Ground-state bootstrap of a Fermi–Pasta–Ulam–Tsingou chain with fixed ends

On the whole of ℝ⁴, with ħ = 1, H = ½(p_x² + p_y² + p_z² + p_w²) + V and
  V = 0.5[x² + (y − x)² + (z − y)² + (w − z)² + w²] + 0.25[x³ + (y − x)³ + (z − y)³ + (w − z)³ − w³] + 0.25[x⁴ + (y − x)⁴ + (z − y)⁴ + (w − z)⁴ + w⁴].
Bound the ground energy E₀ on both sides.

Bounds, including derived ones, are rounded outwards (lower ones down, upper ones up). Widths, growth factors and percentages come from the printed numbers, and keep two significant digits.

Expanded, V = 0.5x⁴ − x³y + 1.5x²y² − xy³ + 0.5y⁴ − y³z + 1.5y²z² − yz³ + 0.5z⁴ − z³w + 1.5z²w² − zw³ + 0.5w⁴ + 0.75x²y − 0.75xy² + 0.75y²z − 0.75yz² + 0.75z²w − 0.75zw² + x² − xy + y² − yz + z² − zw + w². The ground state is invariant under (x, y, z, w) → (−w, −z, −y, −x). The partial derivatives of V are
  V_x = 2x³ − 3x²y + 3xy² − y³ + 1.5xy − 0.75y² + 2x − y
  V_y = −x³ + 3x²y − 3xy² + 2y³ − 3y²z + 3yz² − z³ + 0.75x² − 1.5xy + 1.5yz − 0.75z² − x + 2y − z
  V_z = −y³ + 3y²z − 3yz² + 2z³ − 3z²w + 3zw² − w³ + 0.75y² − 1.5yz + 1.5zw − 0.75w² − y + 2z − w
  V_w = −z³ + 3z²w − 3zw² + 2w³ + 0.75z² − 1.5zw − z + 2w
Stationarity, ⟨[H, O]⟩ = 0, gives
  O = xp_x: ⟨p_x²⟩ = 2⟨x⁴⟩ − 3⟨x³y⟩ + 3⟨x²y²⟩ − ⟨xy³⟩ + 1.5⟨x²y⟩ − 0.75⟨xy²⟩ + 2⟨x²⟩ − ⟨xy⟩
  O = yp_y: ⟨p_y²⟩ = −⟨x³y⟩ + 3⟨x²y²⟩ − 3⟨xy³⟩ + 2⟨y⁴⟩ − 3⟨y³z⟩ + 3⟨y²z²⟩ − ⟨yz³⟩ + 0.75⟨x²y⟩ − 1.5⟨xy²⟩ + 1.5⟨y²z⟩ − 0.75⟨yz²⟩ − ⟨xy⟩ + 2⟨y²⟩ − ⟨yz⟩
  O = p_x: 2⟨x³⟩ − 3⟨x²y⟩ + 3⟨xy²⟩ − ⟨y³⟩ + 1.5⟨xy⟩ − 0.75⟨y²⟩ + 2⟨x⟩ − ⟨y⟩ = 0
  O = p_y: −⟨x³⟩ + 3⟨x²y⟩ − 3⟨xy²⟩ + 2⟨y³⟩ − 3⟨y²z⟩ + 3⟨yz²⟩ − ⟨z³⟩ + 0.75⟨x²⟩ − 1.5⟨xy⟩ + 1.5⟨yz⟩ − 0.75⟨z²⟩ − ⟨x⟩ + 2⟨y⟩ − ⟨z⟩ = 0
  O = xp_y − yp_x: −⟨x⁴⟩ + ⟨x³y⟩ − ⟨xy³⟩ − 3⟨xy²z⟩ + 3⟨xyz²⟩ − ⟨xz³⟩ + ⟨y⁴⟩ + 0.75⟨x³⟩ − 1.5⟨x²y⟩ − 1.5⟨xy²⟩ + 1.5⟨xyz⟩ − 0.75⟨xz²⟩ + 0.75⟨y³⟩ − ⟨x²⟩ − ⟨xz⟩ + ⟨y²⟩ = 0
  O = xp_z − zp_x: −2⟨x³z⟩ + 3⟨x²yz⟩ − ⟨xy³⟩ − 3⟨xyz²⟩ + 2⟨xz³⟩ − 3⟨xz²w⟩ + 3⟨xzw²⟩ − ⟨xw³⟩ + ⟨y³z⟩ + 0.75⟨xy²⟩ − 3⟨xyz⟩ + 1.5⟨xzw⟩ − 0.75⟨xw²⟩ + 0.75⟨y²z⟩ − ⟨xy⟩ − ⟨xw⟩ + ⟨yz⟩ = 0
So E₀ = ⟨ε⟩, with ε = 1.5x⁴ − 3x³y + 4.5x²y² − 3xy³ + 1.5y⁴ − 3y³z + 4.5y²z² − 3yz³ + 1.5z⁴ − 3z³w + 4.5z²w² − 3zw³ + 1.5w⁴ + 1.875x²y − 1.875xy² + 1.875y²z − 1.875yz² + 1.875z²w − 1.875zw² + 2x² − 2xy + 2y² − 2yz + 2z² − 2zw + 2w².

Every state has ⟨O†O⟩ ≥ 0, and the ground state also has ⟨O†[H, O]⟩ ≥ 0, as O cannot lower its energy. For O = ∂_x + W, with a polynomial W, these are ⟨P⟩ ≥ 0 and ⟨N⟩ ≥ 0, where
  P = xV_x + W² − W_x, N = ½V_xx − 2WV_x + 0.5|∇W|², and likewise in the other variables.

From above:
  O = ∂_x + 2.4x − 0.1y: N₁ = −9.6x⁴ + 14.8x³y − 15x²y² + 5.4xy³ − 0.2y⁴ − 7.2x²y + 3.9xy² − 0.15y³ − 6.6x² + 2.2xy + 1.3y² + 0.75y + 3.885
  O = ∂_y − 0.1x + 2.4y: N₂ = −0.2x⁴ + 5.4x³y − 15x²y² + 14.8xy³ − 0.6xy²z + 0.6xyz² − 0.2xz³ − 9.6y⁴ + 14.4y³z − 14.4y²z² + 4.8yz³ + 0.15x³ − 3.9x²y + 7.2xy² + 0.3xyz − 0.15xz² − 7.2y²z + 3.6yz² + 1.3x² + 2.2xy − 0.2xz − 6.6y² + 1.8yz + 1.5z² − 0.75x + 0.75z + 3.885
  O = ∂_z + 2.4z − 0.1w: N₃ = 4.8y³z − 0.2y³w − 14.4y²z² + 0.6y²zw + 14.4yz³ − 0.6yz²w − 9.6z⁴ + 14.8z³w − 15z²w² + 5.4zw³ − 0.2w⁴ − 3.6y²z + 0.15y²w + 7.2yz² − 0.3yzw − 7.2z²w + 3.9zw² − 0.15w³ + 1.5y² + 1.8yz − 0.2yw − 6.6z² + 2.2zw + 1.3w² − 0.75y + 0.75w + 3.885
  O = ∂_w − 0.1z + 2.4w: N₄ = −0.2z⁴ + 5.4z³w − 15z²w² + 14.8zw³ − 9.6w⁴ + 0.15z³ − 3.9z²w + 7.2zw² + 1.3z² + 2.2zw − 6.6w² − 0.75z + 3.885
  −ε − 0.23N₁ − 0.24N₂ − 0.24N₃ − 0.23N₄ − 0.05V_x − 0.01V_y + 0.01V_z + 0.05V_w = 0.756x⁴ − 1.7x³y + 2.55x²y² − 1.794xy³ + 0.144xy²z − 0.144xyz² + 0.048xz³ + 0.85y⁴ − 1.608y³z + 0.048y³w + 2.412y²z² − 0.144y²zw − 1.608yz³ + 0.144yz²w + 0.85z⁴ − 1.794z³w + 2.55z²w² − 1.7zw³ + 0.756w⁴ − 0.126x³ + 0.837x²y − 0.87xy² − 0.072xyz + 0.036xz² + 0.0545y³ + 0.777y²z − 0.036y²w − 0.777yz² + 0.072yzw − 0.0545z³ + 0.87z²w − 0.837zw² + 0.126w³ − 0.8015x² + 0.906xy + 0.048xz − 1.03y² + 1.106yz + 0.048yw − 1.03z² + 0.906zw − 0.8015w² + 0.09x + 0.0275y − 0.0275z − 0.09w − 3.6519
This is −4.52 plus a sum of squares, whose exact Gram matrix has size 14.
Hence E₀ ≤ 4.52.

Give weight 1 to x, y, z and w and weight 2 to each momentum. Both conditions, for all O up to a total weight, and stationarity, for products of two such O, form a semidefinite program in the moments. Its least and greatest ⟨H⟩ bound E₀, and its duals are checked exactly. The width between the bounds is relative to the zero-point energy, E₀ − min V ≈ 3.33.

constraints | free moments | lower | upper | width | seconds
⟨V⟩ with position moments only | 37 | −0.0001 | none | — | 0.05
weight 2, without ⟨O†[H, O]⟩ ≥ 0 | 33 | 2.95 | none | — | 0.1
weight 2 (19 operators) | 53 | 2.95 | 4.02 | 0.32 | 0.2
weight 3 (55 operators) | 205 | 3.3309 | 3.357 | 0.0078 | 6

Trial states give E₀ ≤ 3.63 (Hartree product) and E₀ ≤ 3.3336 (15 oscillator states a variable). The bootstrap's upper bound passes the first at weight 3.

With constraints left out at weight 3, each bound's distance from the opposite end of the best interval, [3.3309, 3.3336], grows by the factor in brackets:

restriction | lower | upper
momenta appear in no product | 3.323 (×3.9) | 3.88 (×21)
no O above weight 2 mixes three variables | 3.3306 (×1.1) | 3.357 (×1.0)
⟨O†[H, O]⟩ ≥ 0 only to weight 2, stationarity kept | 2.95 (×140) | 4.02 (×26)
no O of weight 3 acts on x or w | 3.11 (×83) | 3.76 (×16)
no O of weight 3 acts on y or z | 3.09 (×90) | 3.79 (×18)

The same constraints bound other means. The further columns are uncertified.

mean of | certified at weight 3 | a loose optimum at weight 2, without ⟨O†[H, O]⟩ ≥ 0 | Hartree product state
x | [0.0215, 0.0277] | 0.031 | 0.051
y | [0.0059, 0.0106] | 0.011 | 0.015
x² | [0.2966, 0.3019] | 0.35 | 0.25
y² | [0.3392, 0.3479] | 0.41 | 0.23
xy | [0.1089, 0.1143] | 0.13 | 0.00079
yw | [0.0559, 0.0609] | 0.067 | −0.00079
x⁴ | [0.255, 0.269] | 0.13 | 0.18
p_x² | [0.9612, 0.9711] | 0.82 | 1.02

The covariance of x and y is in [0.1086, 0.1142], so they are correlated. The variance of x is at least 0.295, so the dipole sum rule makes its polarizability at least 4 × 0.295² ≥ 0.348. A Gaussian with variances 0.24, 0.23, 0.23 and 0.24, centred at (0.05, 0.02, −0.02, −0.05), gives E₀ ≤ 3.637, above the best upper bound by 9.1% of the zero-point energy.